Four polarized electrons on a sphere around a monopole

Four polarized electrons move on a continuous sphere of radius R = 0.2 bohr, pierced evenly by eight flux quanta (all Landau levels, no Zeeman term). In units of R and ħ²/mR², and with kinetic momenta π, H = Σ½πᵢ² + ΣV over six pairs, with V = 0.2/r along the chord r. E is the lowest level with L = 0.

Bounds are rounded outwards (lower ones down, upper ones up). Gaps come from the printed numbers.

Shells l = 4, 5, 6, 7, … have energies 2, 7, 13, 20, … This symmetry first occurs in the configuration (4)⁴, and has 1, 1, 4, 1, 2, 4, 1, … multiplets at kinetic energies 8, 13, 18, 19, 23, 24, 26, … So r ≤ 2 gives E ≥ 8 + 6 × 0.1 = 8.6.

In Legendre polynomials 1/r = ΣPₖ and r = 4/3 − (4/5)P₁ − (4/21)P₂ − (4/45)P₃ − (4/77)P₄ − … By exchange symmetry and angular momentum J, that state and the first of some other symmetries have these numbers of pairs.
pair | J | ⟨1/r⟩ = ⟨P₀⟩ + ⟨P₁⟩ + … | ⟨r⟩ | L = 0 | L = 3 | L = 5 | L = 7
(4)², antisymmetric | 1 | 1 − 19/25 + 119/275 − 49/275 + 7/143 + … = 228/425 | 3024/1615 | 11/15 | 5/6 | 8/15 | 1/10
(4)², antisymmetric | 3 | 1 − 14/25 + 334/3025 + 191/3025 − 73/1573 + … ≈ 0.57654 | 1.7568 | 1372/495 | 47/33 | 322/165 | 628/495
(4)², antisymmetric | 5 | 1 − 1/5 − 133/605 + 49/605 + 581/20449 + … ≈ 0.67882 | 1.5269 | 5/9 | 13/6 | 47/39 | 529/234
(4)², antisymmetric | 7 | 1 + 8/25 − 392/3025 − 392/3025 − 784/20449 + … ≈ 1.0171 | 1.1157 | 64/33 | 52/33 | 991/429 | 339/143
For L = 0, first order is 8 + 0.2 × (0.3934 + 1.5980 + 0.3771 + 1.9726), so E ≤ 8.869. Bazley's V ≥ Π(ΠV⁻¹Π)⁻¹Π, with Π projecting on this configuration, puts 1/⟨r⟩ for ⟨1/r⟩, giving 8 + 0.2 × (0.3916 + 1.5777 + 0.3638 + 1.7383) ≈ 8.814. The untouched levels start at 13, so E ≥ 8.814.

Projecting V + c on all products under a kinetic cut leaves the others above cut − 6c. For example 1/(V + 3.6) ≈ 0.264 − 0.0120P₁ − 0.0107P₂ − 0.00968P₃ − … Against Rayleigh–Ritz there, relative to the Coulomb shift 0.867:
cut | multiplets | c | lower | upper | gap | time
18 | 2 | 1.5 | 8.8627 | 8.8674 | 0.54% | 90 ms
24 | 9 | 2.5 | 8.8651 | 8.8670 | 0.22% | 0.20 s
31 | 23 | 3.6 | 8.86603 | 8.86686 | 0.096% | 1.3 s
At the last cut c = 0 would give 8.86108. Altogether 8.86603 ≤ E ≤ 8.86686. In the trial state's main configurations, the projected (and trial) state has weight 1.000 (1.000) in (4)⁴, and its pairs average P₁ ≈ −0.267 (−0.267), P₂ ≈ 0.037 (0.037) and P₃ ≈ −0.026 (−0.025).

The same method encloses those other symmetries' lowest levels.
symmetry | first in | first order | lowest level | against E
L = 3 | (4)⁴ | 8 + 0.2 × (0.4471 + 0.8211 + 1.4708 + 1.6027) ≈ 8.868 | [8.86655, 8.86742] | order undecided
L = 5 | (4)⁴ | 8 + 0.2 × (0.2861 + 1.1251 + 0.8181 + 2.3495) ≈ 8.916 | [8.9125, 8.9137] | 0.04564 to 0.04767 above
L = 7 | (4)⁴ | 8 + 0.2 × (0.0536 + 0.7314 + 1.5346 + 2.4112) ≈ 8.946 | [8.9429, 8.9440] | 0.07604 to 0.07797 above